A quantum dot of 23 unit cubes in four layers

Layer 1:
· · · A B ·
· C · · · ·
· · · · · ·
· · · · · ·

Layer 2:
· · · D · ·
E F G H I J
K L M N · ·
O P · · · ·

Layer 3:
· · Q · · ·
· · R · S ·
· T U V · ·
· · · · · ·

Layer 4:
· · W · · ·
· · · · · ·
· · · · · ·
· · · · · ·

Layers are stacked along z, with x to the right and y up the page. Bound the lowest eigenvalue λ of the continuum −∇² in the union of A to W, with ψ = 0 on its surface. Then bound the probabilities of some well-occupied cubes.

Bounds, including those on probabilities, are rounded outwards (lower ones down, upper ones up). Gaps and the probabilities' ranges come from the printed bounds.

Enlarging the dot lowers λ, so the enclosing 6×4×4 box gives λ ≥ π²(1/36 + 1/16 + 1/16) ≥ 1.507. The ball of the same volume 23, with a radius just under 1.7642, lies lower too (Faber–Krahn), so λ ≥ π²/1.7642² ≥ 3.171. Along a wall-to-wall chord of length ℓ, the kinetic energy is at least π²/ℓ² per unit probability. Summed over the axis-parallel chords through a point, 1/ℓ² is 1/36 + 1/9 + 1/4 = 7/18 in F; 1/16 + 1/9 + 1/4 = 61/144 in L and N; 1/9 + 1/9 + 1/4 = 17/36 in U; 1/36 + 1/4 + 1/4 = 19/36 in G; 1/16 + 1/4 + 1/4 = 9/16 in M; 1/36 + 1/9 + 1 = 41/36 in E and H; and no less in A, B, C, D, I, J, K, O, P, Q, R, S, T, V and W. So λ ≥ 7π²/18 ≥ 3.838.

A plane section, which costs at least its own lowest level (certified separately), can replace two of the chords. Each cube then pays for its section and for the chord normal to it.

normal | sections and their lower bounds | a cheapest cube | λ ≥
x | GMQRUW 4.66; CFLPT 7.68; ADHNV 8.98; EKO 10.96; IS 12.33; B, J 19.73 | G: 4.66 + π²/36 | 4.93
y | KLMNTUV 3.49; CEFGHIJRS 7.22; ABD 9.58; OP, QW 12.33 | K: 3.49 + π²/9 | 4.58
z | DEFGHIJKLMNOP 2.50; QRTUV 8.00; AB 12.33; C, S, W 19.73 | D: 2.50 + π²/4 | 4.96

The inscribed 4×2×1 box EFGHKLMN gives λ ≤ 21π²/16 ≤ 12.96. A better trial state mixes the normalized ground states of three boxes, each extended by zero: u₁ on EFGHKLMN (4×2×1, level 12.96), u₂ on LMNTUV (3×1×2, level 13.44) and u₃ on GMRU (1×2×2, level 14.81). Where they overlap, (∫uᵢuⱼ, ∫∇uᵢ·∇uⱼ) is (0.321, 1.79) for u₁u₂; (0.347, 1.94) for u₁u₃; (0.429, 2.60) for u₂u₃. These are rounded to the safe side, and ψ = 10u₁ + 9u₂ + 7u₃ has ∫ψ² ≥ 390.414 and ∫|∇ψ|² ≤ 4031.73, so λ ≤ 10.33.

Hersch's method gives each shared face its own number p, and adds p∫ψ² over that face to the energy on one side and −p∫ψ² on the other, which changes nothing in total. Each cube then separates into intervals with these Robin coefficients at their ends (∞ at walls), and λ is at least the lowest cube's level. The table gives each interval's two coefficients and its ground state, with rounded constants and coordinates measured within the cube, and adds up the exact levels, each rounded down.

cube | x ends: ground state | y | z | level ≥
A | (∞, 3.4): sin(2.51x) | (∞, ∞): sin(πy) | (∞, −2.9): sinh(2.88z) | 6.28 + 9.86 − 8.31 = 7.83
B | (−3.4, ∞): sinh(3.39(1−x)) | (∞, ∞): sin(πy) | (∞, ∞): sin(πz) | −11.51 + 9.86 + 9.86 = 8.21
C | (∞, ∞): sin(πx) | (∞, ∞): sin(πy) | (∞, −3.4): sinh(3.39z) | 9.86 + 9.86 − 11.51 = 8.21
D | (∞, ∞): sin(πx) | (−2.8, ∞): sinh(2.78(1−y)) | (2.9, ∞): sin(2.44(1−z)) | 9.86 − 7.72 + 5.96 = 8.10
E | (∞, −1.9): sinh(1.80x) | (−0.5, ∞): sin(1.17(1−y)) | (∞, ∞): sin(πz) | −3.24 + 1.35 + 9.86 = 7.97
F | (1.9, −0.7): sinh(0.305x + 0.16) | (−0.4, ∞): sin(1.26(1−y)) | (3.4, ∞): sin(2.51(1−z)) | −0.10 + 1.59 + 6.28 = 7.77
G | (0.7, 1.4): cos(1.31x − 0.49) | (−0.4, ∞): sin(1.26(1−y)) | (∞, 1.2): sin(2.09z) | 1.71 + 1.59 + 4.37 = 7.67
H | (−1.4, 2.9): sinh(1.33(1−x) + 0.50) | (−0.8, 2.8): sinh(0.380(1−y) + 0.14) | (∞, ∞): sin(πz) | −1.77 − 0.15 + 9.86 = 7.94
I | (−2.9, 3.4): sinh(2.90(1−x) + 1.3) | (∞, ∞): sin(πy) | (∞, 3.4): sin(2.51z) | −8.41 + 9.86 + 6.28 = 7.73
J | (−3.4, ∞): sinh(3.39(1−x)) | (∞, ∞): sin(πy) | (∞, ∞): sin(πz) | −11.51 + 9.86 + 9.86 = 8.21
K | (∞, −1.9): sinh(1.80x) | (1, 0.5): cos(1.14y − 0.72) | (∞, ∞): sin(πz) | −3.24 + 1.29 + 9.86 = 7.91
L | (1.9, −0.2): sin(0.908x + 0.45) | (2.6, 0.4): sin(1.37y + 0.48) | (∞, 1.7): sin(2.22z) | 0.82 + 1.87 + 4.94 = 7.63
M | (0.2, 1): cos(0.990x − 0.20) | (∞, 0.4): sin(1.79y) | (∞, 0.6): sin(1.88z) | 0.97 + 3.20 + 3.53 = 7.70
N | (−1, ∞): (1−x) | (∞, 0.8): sin(1.96y) | (∞, 0.9): sin(1.99z) | 3.83 + 3.97 = 7.80
O | (∞, −1.6): sinh(1.43x) | (∞, −1): y | (∞, ∞): sin(πz) | −2.04 + 9.86 = 7.82
P | (1.6, ∞): sin(2.20(1−x)) | (∞, −2.6): sinh(2.57y) | (∞, ∞): sin(πz) | 4.83 − 6.61 + 9.86 = 8.08
Q | (∞, ∞): sin(πx) | (−2.9, ∞): sinh(2.88(1−y)) | (∞, 3.4): sin(2.51z) | 9.86 − 8.31 + 6.28 = 7.83
R | (∞, ∞): sin(πx) | (−1.3, 2.9): sinh(1.21(1−y) + 0.44) | (−1.2, ∞): sinh(0.790(1−z)) | 9.86 − 1.46 − 0.63 = 7.77
S | (∞, ∞): sin(πx) | (∞, ∞): sin(πy) | (−3.4, ∞): sinh(3.39(1−z)) | 9.86 + 9.86 − 11.51 = 8.21
T | (∞, −0.9): sin(0.542x) | (∞, ∞): sin(πy) | (−1.7, ∞): sinh(1.55(1−z)) | 0.29 + 9.86 − 2.42 = 7.73
U | (0.9, 1.7): cos(1.43x − 0.56) | (∞, 1.3): sin(2.12y) | (−0.6, ∞): sin(1.05(1−z)) | 2.05 + 4.49 + 1.10 = 7.64
V | (−1.7, ∞): sinh(1.55(1−x)) | (∞, ∞): sin(πy) | (−0.9, ∞): sin(0.542(1−z)) | −2.42 + 9.86 + 0.29 = 7.73
W | (∞, ∞): sin(πx) | (∞, ∞): sin(πy) | (−3.4, ∞): sinh(3.39(1−z)) | 9.86 + 9.86 − 11.51 = 8.21

Hence λ ≥ 7.63, set by L, which beats the planes' 4.96. Subdividing tightens this. Each row below uses the optimal p on its grid for the lower bound, and Rayleigh–Ritz with piecewise triquadratic functions for the upper one. Graded parts grow as 1:3:5 from both ends.

parts per side | numbers p | functions | lower | upper | gap/upper | time
1 | 29 | 59 | 7.72 | 9.04 | 15% | 10 ms
2 equal | 392 | 903 | 7.99 | 8.82 | 9.4% | 60 ms
4 equal | 3776 | 9359 | 8.31 | 8.73 | 4.8% | 0.8 s
4 graded | 3776 | 9359 | 8.42 | 8.70 | 3.2% | 0.8 s
6 graded | 13464 | 34199 | 8.54 | 8.68 | 1.6% | 7.8 s

Add a potential ±v where the ground state has probability P. As a trial state it gives λ(±v) ≤ λ ± vP, so with λ ≤ 8.68, Hersch's lower bounds on λ(+v) and λ(−v) confine P.

place | v | λ(+v) ≥ | λ(−v) ≥ | proved range of P | best trial state
M | 5 | 9.49 | 6.67 | 16.2% to 40.2% | 28.9%
G | 5 | 9.03 | 7.18 | 7.0% to 30.0% | 16.7%
U | 5 | 8.97 | 7.26 | 5.8% to 28.4% | 15.5%